Gap at charge neutrality of a Dirac cone in a rectangular superlattice with plane group p2gg

In the infinite plane, H = σ·p + U + mσz with p = −i∇ and

U = −0.5 C₁
m = 0.5 + 0.4 C₂
C₁ = cos x cos y
C₂ = sin 2x sin y

The coordinates are the phases of the reciprocal basis vectors b₁ and b₂, the second anticlockwise of the first, and energies are in units of ħ|b₁| times the cone's velocity. Reciprocal vectors G = (h, j) have integer entries, and |G|² = h² + 0.5j². Number the bands in order as …, −1, 1, …, continuing from the bare cones. Bound Δ = min E₁(k) − max E₋₁(k).

Bounds, including those on ‖W‖ and |k| below, are rounded outwards (lower ones down, upper ones up). Percentages and bounds on Δ come from the printed numbers.

Subdivision bounds the two entries of W = U + mσz: −0.06 ≤ 0.5 − 0.5 C₁ + 0.4 C₂ ≤ 1.06 and −1.06 ≤ −0.5 − 0.5 C₁ − 0.4 C₂ ≤ 0.06. So ‖W‖ ≤ 1.06.

H has no lowest level, so a truncated matrix A gives no bound by itself. In the window |E| < 0.77, and for |k| ≤ 0.613, an omitted wave keeps a margin d = |G| − 0.613 − 1.06 − 0.77. If every d is positive, the omitted block of H − E has an inverse between ±1/d, even while W is being switched on. So by the Schur complement, with N states kept, bands −1 and 1 lie between levels N/2 and N/2 + 1 of A − R and the same levels of A + R, where R = Σ W|p⟩⟨p|W/d over the omitted states. A bound counts only if it falls inside the window. Where a coarse search puts the edges:

states | least d | E₋₁ at Γ, in A | certified | E₁ at Γ, in A | certified
22 | (√3 − 0.613) − 1.83 ≈ −0.71 | −0.4598 | no bound | 0.4598 | no bound
46 | (√5.5 − 0.613) − 1.83 ≈ −0.10 | −0.4509 | no bound | 0.4509 | no bound
94 | (√11 − 0.613) − 1.83 ≈ 0.87 | −0.4504 | [−0.4512, −0.4496] | 0.4504 | [0.4496, 0.4512]
170 | (√19 − 0.613) − 1.83 ≈ 1.92 | −0.45054 | [−0.45055, −0.45053] | 0.45054 | [0.45053, 0.45055]

In A, E₋₁ is too low with 22 or 46 states and too high with 94 states, and E₁ is too low with 94 states and too high with 22 or 46 states. The lattice's symmetries, with the spin turned to match and time reversed for each reflection, leave 1/4 of the zone, a quadrilateral with corners Γ = (0, 0), Y = (0, 1/2), X = (1/2, 0) and S = (1/2, 1/2).

k | bare cones | E₋₁ | E₁
Γ | 0, 0 | [−0.451, −0.450] | [0.450, 0.451]
Y | −0.35, 0.35 | [−0.556, −0.555] | [0.555, 0.556]
X | −0.50, 0.50 | [−0.630, −0.629] | [0.629, 0.630]
S | −0.61, 0.61 | [−0.663, −0.662] | [0.662, 0.663]

A is affine in k. On a triangle, the top Ritz value of A + R in the centre's states up to band −1 is convex, and so greatest at a corner. Six triangles give E₋₁ ≤ −0.422:

corners | top Ritz value there
Γ, (0, 1/4), (1/4, 1/4) | −0.431, −0.469, −0.505
Γ, (1/4, 0), (1/4, 1/4) | −0.422, −0.496, −0.514
(0, 1/4), Y, (1/4, 1/4) | −0.470, −0.539, −0.503
(1/4, 0), X, (1/4, 1/4) | −0.498, −0.613, −0.513
(1/4, 1/4), Y, S | −0.521, −0.504, −0.631
(1/4, 1/4), X, S | −0.516, −0.603, −0.640

For E₁, add to A − R a large multiple of the projector on the centre's states up to band −1. By its rank, the least eigenvalue is still at most the level that bounds E₁. That is concave, and so least at a corner. Six triangles give E₁ ≥ 0.422:

corners | least eigenvalue there
Γ, (0, 1/4), (1/4, 1/4) | 0.431, 0.469, 0.505
Γ, (1/4, 0), (1/4, 1/4) | 0.422, 0.496, 0.513
(0, 1/4), Y, (1/4, 1/4) | 0.470, 0.539, 0.503
(1/4, 0), X, (1/4, 1/4) | 0.498, 0.613, 0.513
(1/4, 1/4), Y, S | 0.521, 0.504, 0.631
(1/4, 1/4), X, S | 0.515, 0.602, 0.639

Conversely, E₋₁ ≥ −0.45055 at Γ and E₁ ≤ 0.45055 there too, so Δ ≤ 0.90110. The slack is the distance to that, as a share of its size. Now bisect the worst cell repeatedly, each half keeping its parent's bound if that is better.

triangles | max E₋₁ ≤ | min E₁ ≥ | Δ ≥ | slack | time
6 + 6 | −0.422 | 0.422 | 0.844 | 6.3% | 0.7 s
24 + 24 | −0.45047 | 0.45047 | 0.90094 | 0.018% | 3.1 s

So 0.90094 ≤ Δ ≤ 0.90110. Discarding the cells whose bounds rule them out puts the maximum within 0.016 of Γ and the minimum within 0.016 of Γ, up to symmetry.